Casimir inequalities for a spin-(½, ½, 2, ½, 3/2) Heisenberg strip with five sites, one square and two pendant spins per cell

Each cell n ∈ ℤ has spins aₙ, bₙ, cₙ, dₙ and fₙ of lengths ½, ½, 2, ½ and 3/2 (ħ = 1), and

H = Σₙ [aₙ·bₙ + 2 (aₙ·cₙ + cₙ·aₙ₊₁ + aₙ·dₙ + dₙ·aₙ₊₁) + dₙ·fₙ].

Bound the ground-state energy per cell, e, in exact rationals by adding angular momenta.

Bounds and percentage ranges are rounded outwards (lower ends down, upper ends up), but a fraction's decimal after ≈ is rounded to the nearest. The gap and percentages come from the printed bounds.

Averaged over n, let x = ⟨aₙ·bₙ⟩, y = ⟨aₙ·cₙ + cₙ·aₙ₊₁⟩/2, z = ⟨aₙ·dₙ + dₙ·aₙ₊₁⟩/2 and u = ⟨dₙ·fₙ⟩, so that e = x + 4y + 4z + u. A block here is two groups of spins, with one coupling inside each and one between them. The pairs in a group of total length A add up to [A(A + 1) − Σs(s + 1)]/2, and groups of lengths A ≥ B have a scalar product in [−B(A + 1), AB]. A block's lowest level, averaged over its images under the lattice's symmetries, is a linear inequality on the means, and a linear program combines these.

Single bonds give x ≥ −3/4, y ≥ −3/2, z ≥ −3/4 and u ≥ −5/4, so e ≥ −3/4 − 6 − 3 − 5/4 = −11.

Blocks of three spins:
- a₁·(b₁ + c₁) ≥ −½×(5/2 + 1), so x + y ≥ −7/4 (the last optimum had −9/4).
- a₂·(c₁ + c₂) ≥ −½×(4 + 1), so y ≥ −5/4 (was −3/2).
- d₁·(a₁ + a₂) ≥ −½×(1 + 1), so z ≥ −1/2 (was −3/4).
- d₁·(f₁ + a₂) ≥ −½×(2 + 1), so z + u ≥ −3/2 (was −2).
Then e = (x + y) + 3y + 3z + (z + u) ≥ −7/4 − 15/4 − 3/2 − 3/2 = −17/2 = −8.5. An optimal point is x = −1/2, y = −5/4, z = −1/2, u = −1.

Blocks of four spins:
- a₂·(c₁ + b₂ + c₂) ≥ −½×(9/2 + 1), so x + 2y ≥ −11/4 (was −3).
- a₂·(d₁ + b₂ + d₂) ≥ −½×(3/2 + 1), so x + 2z ≥ −5/4 (was −3/2).
- a₂·(c₁ + d₁ + c₂) ≥ −½×(9/2 + 1), so 2y + z ≥ −11/4 (was −3).
- d₁·(a₁ + f₁ + a₂) ≥ −½×(5/2 + 1), so 2z + u ≥ −7/4 (was −2).
Then e = (2/3)(x + 2y) + (1/3)(x + 2z) + (4/3)(2y + z) + (2z + u) ≥ −11/6 − 5/12 − 11/3 − 7/4 = −23/3 ≈ −7.6667. An optimal point is x = −5/12, y = −7/6, z = −5/12, u = −11/12.

Blocks of five spins:
- a₂·(c₁ + d₁ + b₂ + c₂) ≥ −½×(5 + 1), so x + 2y + z ≥ −3 (was −19/6).
Then e = (x + 2y + z) + (2y + z) + (2z + u) ≥ −3 − 11/4 − 7/4 = −15/2 = −7.5. An optimal point is x = −1/4, y = −5/4, z = −1/4, u = −5/4. Such blocks of six gain nothing in x, y, z and u alone.

All two-group blocks of up to six among seven consecutive spins (ordered a₁, b₁, c₁, d₁, f₁, a₂, …), with 21 unknowns, stay at −15/2.

From above, take products of blocks in which two groups at full length are coupled to their least total spin. The projection theorem gives the moments, and a bond between blocks has their product. Periods of 1 and 2 cells were searched.
- Single spins, repeated every cell: point a₁, f₁ up and b₁, c₁, d₁ down. Then x = −1/4, y = −1, z = −1/4 and u = −3/4, so e ≤ −6.
- Pairs: nothing lower was found.
- Up to five spins, repeated every two cells: couple c₁ + d₁ + c₂ + d₂ (spin 5) with a₂ to total spin 9/2, pointing down, so that, for example, ⟨c₁·a₂⟩ = −6/5, ⟨d₁·a₂⟩ = −3/10, ⟨cᶻ₁⟩ = −108/55, ⟨dᶻ₁⟩ = −27/55 and ⟨aᶻ₂⟩ = 9/22; point a₁, f₁, f₂ up and b₁, b₂ down. Then x = (−1/4 − 9/44)/2 = −5/22, y = (−2×54/55 − 2×6/5)/4 = −12/11, z = (−2×3/10 − 2×27/110)/4 = −3/11 and u = −81/110, so e ≤ −353/55 ≈ −6.4182.

Numerically, weighted clusters of 9 spins certify e ≥ −7.279 (0.2 s for the best cluster tried), and a matrix-product state of bond dimension 32 certifies e ≤ −7.186 (1 s). The gap between the rational bounds −15/2 and −353/55 is 1.08, about 15% of |e| ≈ 7.186. By the numerical bounds, the rational lower bound's own error is 20 to 30% of that gap.

The matrix-product state has x = −0.253, y = −1.197, z = −0.255 and u = −1.124 (uncertified). Its excess over −15/2, which includes its own error, is the sum of each inequality's slack times its multiplier:

inequality | slack | multiplier | product
x + 2y + z ≥ −3 | 0.098 | 1 | 0.098
2y + z ≥ −11/4 | 0.101 | 1 | 0.101
2z + u ≥ −7/4 | 0.116 | 1 | 0.116

These products, from the rounded means, add up to 0.315.

With coupling J on the x and u bonds, e = Jx + 4y + 4z + Ju. Other blocks then matter too:
- a₂·(c₁ + d₁ + c₂ + d₂) ≥ −½×(5 + 1), so y + z ≥ −3/2.

J | optimal x, y, z, u | e ≥
0 to 2 | −1/4, −5/4, −1/4, −5/4 | −6 − (3/2)J
2 to 8 | −3/4, −1, −1/4, −5/4 | −5 − 2J